The mean repulsion in the lowest S level of four bosons on a centre of charge 4, from bounds on energies

Four identical spinless bosons of unit mass and charge −1 move around a fixed charge Z = 4. In the continuum and in atomic units, H = Σᵢ(pᵢ²/2 − 4/rᵢ) + Σᵢ<ⱼ 1/rᵢⱼ. The sector S has L = 0 and even parity, with multiplets at E₁ ≤ E₂ ≤ …. Enclose the mean of A = Σᵢ<ⱼ 1/rᵢⱼ in the exact state at E₁.

Bounds are rounded outwards (lower ones down, upper ones up), with the last percentage rounded down. Widths and that percentage come from the printed numbers.

Let E(s) be the lowest S level of H + sA. Using the exact state as a trial function for it gives E(s) ≤ E₁ + s⟨A⟩. So an upper bound on E₁ and a lower bound on E(s) confine ⟨A⟩, from below if s > 0 and from above if s < 0. With 320 Gaussians exp(−Σ aᵢⱼ rᵢ·rⱼ), projected on S, E₁ ≤ −19.2743886. That state has ⟨A⟩ = 10.438, which isn't a bound. A separate calculation gives E₁ ≥ −19.275 and E₂ ≥ −17.482.

The free step is s = −1, where the sector begins with 1s⁴ at −32. It gives ⟨A⟩ ≤ 12.726. For comparison, unscreened orbitals (1s⁴) have, in Slater integrals, 6F⁰(1s,1s) = (15/4)Z ≈ 3.7500Z = 15.000.

Smaller steps need Temple's inequality, and so a lower bound ρ on the second level of H + sA. For s > 0, A ≥ 0 lets ρ stay at −17.482. For s < 0, H + sA = (1 − |s|)H + |s|(H − A), so ρ = −17.482(1 − |s|) − 32|s| will do. We reoptimize the Gaussians for each s, and use the form of the inequality that weights the residual by inverse kinetic energy, in ball arithmetic. The sixth column is the width of E(s)'s enclosure divided by the size of s.
s | ρ | E(s) ≤ | E(s) ≥ | ⟨A⟩ | width per step | seconds
−0.05 | −18.208 | −19.8020957 | −19.8021366 | ≤ 10.555 | 8.2×10⁻⁴ | 160
−0.02 | −17.773 | −19.4840759 | −19.4841186 | ≤ 10.4865 | 0.0021 | 160
−0.005 | −17.555 | −19.3266358 | −19.3266764 | ≤ 10.4576 | 0.0081 | 160
0.005 | −17.482 | −19.2222583 | −19.2223007 | ≥ 10.4175 | 0.0085 | 160
0.02 | −17.482 | −19.0665675 | −19.0666175 | ≥ 10.3885 | 0.0025 | 160
0.05 | −17.482 | −18.7583460 | −18.7584158 | ≥ 10.319 | 0.0014 | 160

The best steps are 0.005 and −0.005, so 10.4175 ≤ ⟨A⟩ ≤ 10.4576, a width of 0.38% of 10.438. At s = 0 the same inequality gives E₁ ≥ −19.2744320, a width of only 4.3×10⁻⁵. The upper bounds at s = 0 and ±0.05 bend as −2.3s², so a step costs about 2.3|s| + 4.3×10⁻⁵/|s|. That is least at |s| = 0.0043, where the two sides add up to 0.040, against the actual 0.040.

With −19.2744320 ≤ E₁ ≤ −19.2743886, the virial theorem 2E₁ = ⟨A⟩ − 4⟨Σ1/rᵢ⟩ puts ⟨Σ1/rᵢ⟩ in [12.241, 12.252], against 16.00 without repulsion. By Jensen's inequality the mean distance between two bosons is at least 6/10.4576 ≥ 0.573, and the trial state's is 0.803. The unscreened 15.000 is at least 43% too high.